Certifying the spin gap of a 10-site piece of the triangular lattice in the attractive Hubbard model

The sites, with one orbital each, lie on a triangular grid:

   1   2   3
 4       5   6   7
   8   9      10

The 13 nearest-neighbour bonds are 1–2–3, 5–6–7, 8–9, 1–4, 2–5, 3–5, 3–6, 4–8, 5–9, 6–10 and 7–10. The Hamiltonian is H = −t Σ hᵢⱼ + U Σ nᵢ↑nᵢ↓, where hᵢⱼ = Σσ (c†ᵢσ cⱼσ + h.c.) hops along a bond. Here t = 1 and U = −2, so energies are in units of t.

For five electrons in this finite lattice model, E(S) is the lowest energy with total spin S. Which spin lies lowest, and by how much?

Bounds are rounded outwards (lower ones down, upper ones up). Gaps and percentages come from the rounded numbers.

The one-electron levels are −2.991, −1.851, −1.338, −1, 0.252, 0.798, 1, 1.365, 1.573 and 2.191, so five free electrons leave an open shell, with one in the orbital at −1.338. Site by site, the frontier orbital is (0.11, −0.31, −0.31, 0.46, −0.22, 0.11, 0.34, 0.50, 0.21, 0.34) at −1.338.

S | multiplets | free electrons | E(S) ≤ (Lanczos vector)
1/2 | 3,300 | −11.02 | −12.599
3/2 | 1,848 | −10.17 | −11.058
5/2 | 252 | −6.93 | −6.927

The trial states suggest Δ = E(3/2) − E(1/2) ≈ 1.541, but a positive lower bound on Δ needs a lower bound on E(3/2) above −12.599. We minimize ⟨H⟩ over moments for which ⟨A†B⟩ is a positive semidefinite matrix, and verify the dual solution in interval arithmetic. The sector enters as ⟨A†Z⟩ = 0 for Z = Σnᵢ − 5 and the total Sᶻ − S and S⁺, which annihilate a multiplet's top state. Moments are averaged over the symmetry (7↔10). Rung 0 draws A and B from 1, cᵢσ, nᵢ, nᵢ↑nᵢ↓, cᵢ↑cᵢ↓ and the spins Sᵢ, and each later rung adds a family, all together with adjoints, spin-rotated images and i ↔ j.

rung | added | moments | seconds | E(1/2) ≥ | E(3/2) ≥ | Δ ≥ | Δ ≤
0 | – | 505 and 505 | 0.2 | −15.022 | −12.170 | 0.429 | 3.964
1 | nᵢ↓cᵢ↑ on the 10 sites | 725 and 725 | 0.5 | −13.062 | −11.235 | 1.364 | 2.004
2 | c†ⱼ↓cᵢ↑cᵢ↓ on the 13 bonds | 1794 and 1794 | 4.2 | −12.966 | −11.140 | 1.459 | 1.908
3 | nᵢcⱼ↑ on the 13 bonds | 3507 and 3507 | 21 | −12.707 | −11.078 | 1.521 | 1.649

Rung 0 is the first to prove Δ > 0, and the last bracket is 8.3% as wide as the expected gap. For the other spins, a certified diagonalization gives E(5/2) ≥ −6.928. So the ground state is a doublet, and these bounds put every other spin at least 1.521 higher. The differences of each rung's two lower bounds, 1.827, 1.826 and 1.629 from rung 1 on, are only estimates. At rung 2, a rotation-invariant mixture with only ⟨S²⟩ ≥ 15/4 has 921 moments and gives E(3/2) ≥ −13.240, a loss of 2.100. Keeping Sᶻ = 3/2 but dropping the condition on S⁺ gives −11.140, with no loss at these digits.

Some uncertified moments at rung 3, beside the symmetry-averaged trial states', are:

moment | S = 1/2, optimum | S = 1/2, trial | S = 3/2, optimum | S = 3/2, trial
⟨Sᶻ₁⟩ | 0.042 | 0.025 | 0.217 | 0.219
⟨Sᶻ₂⟩ | 0.054 | 0.050 | 0.133 | 0.133
⟨Sᶻ₃⟩ | 0.039 | 0.047 | 0.064 | 0.063
⟨Sᶻ₄⟩ | 0.082 | 0.091 | 0.204 | 0.205
⟨Sᶻ₅⟩ | 0.038 | 0.038 | 0.088 | 0.087
⟨Sᶻ₆⟩ | 0.028 | 0.025 | 0.095 | 0.093
⟨Sᶻ₇⟩ | 0.053 | 0.061 | 0.143 | 0.142
⟨Sᶻ₈⟩ | 0.080 | 0.085 | 0.209 | 0.211
⟨h₁₂⟩ | 0.591 | 0.504 | 0.720 | 0.716
⟨h₁₄⟩ | 0.748 | 0.757 | 0.733 | 0.733
⟨h₂₃⟩ | 0.809 | 0.832 | 0.851 | 0.854
⟨h₂₅⟩ | 0.916 | 0.971 | 0.745 | 0.745
⟨h₃₅⟩ | 0.991 | 1.028 | 0.997 | 1.005
⟨h₃₆⟩ | 0.748 | 0.724 | 0.706 | 0.705
⟨h₄₈⟩ | 0.919 | 1.015 | 0.602 | 0.599
⟨h₅₆⟩ | 0.759 | 0.729 | 0.777 | 0.783
electrons per orbital at −2.991 | 1.969 | 1.965 | 1.959 | 1.968
electrons per orbital at −1.851 | 1.824 | 1.898 | 1.006 | 0.999
electrons per orbital at −1.338 | 0.895 | 0.968 | 0.994 | 0.996
electrons per orbital at −1.000 | 0.220 | 0.072 | 0.987 | 0.993
electrons per orbital at 0.252 | 0.021 | 0.023 | 0.018 | 0.010

For other values of U the first rungs give these lower bounds on Δ.

U | E(1/2) ≤ | E(3/2) ≤ | difference | rung 1 | rung 2
−8 | −21.182 | −15.428 | 5.754 | 4.695 | 5.057
1 | −10.468 | −9.837 | 0.631 | 0.601 | 0.615
2 | −10.037 | −9.566 | 0.471 | 0.376 | 0.419
4 | −9.433 | −9.165 | 0.268 | 0.012 | 0.113
8 | −8.789 | −8.699 | 0.090 | −0.427 | −0.301
16 | −8.290 | −8.299 | −0.009 | −0.796 | −0.710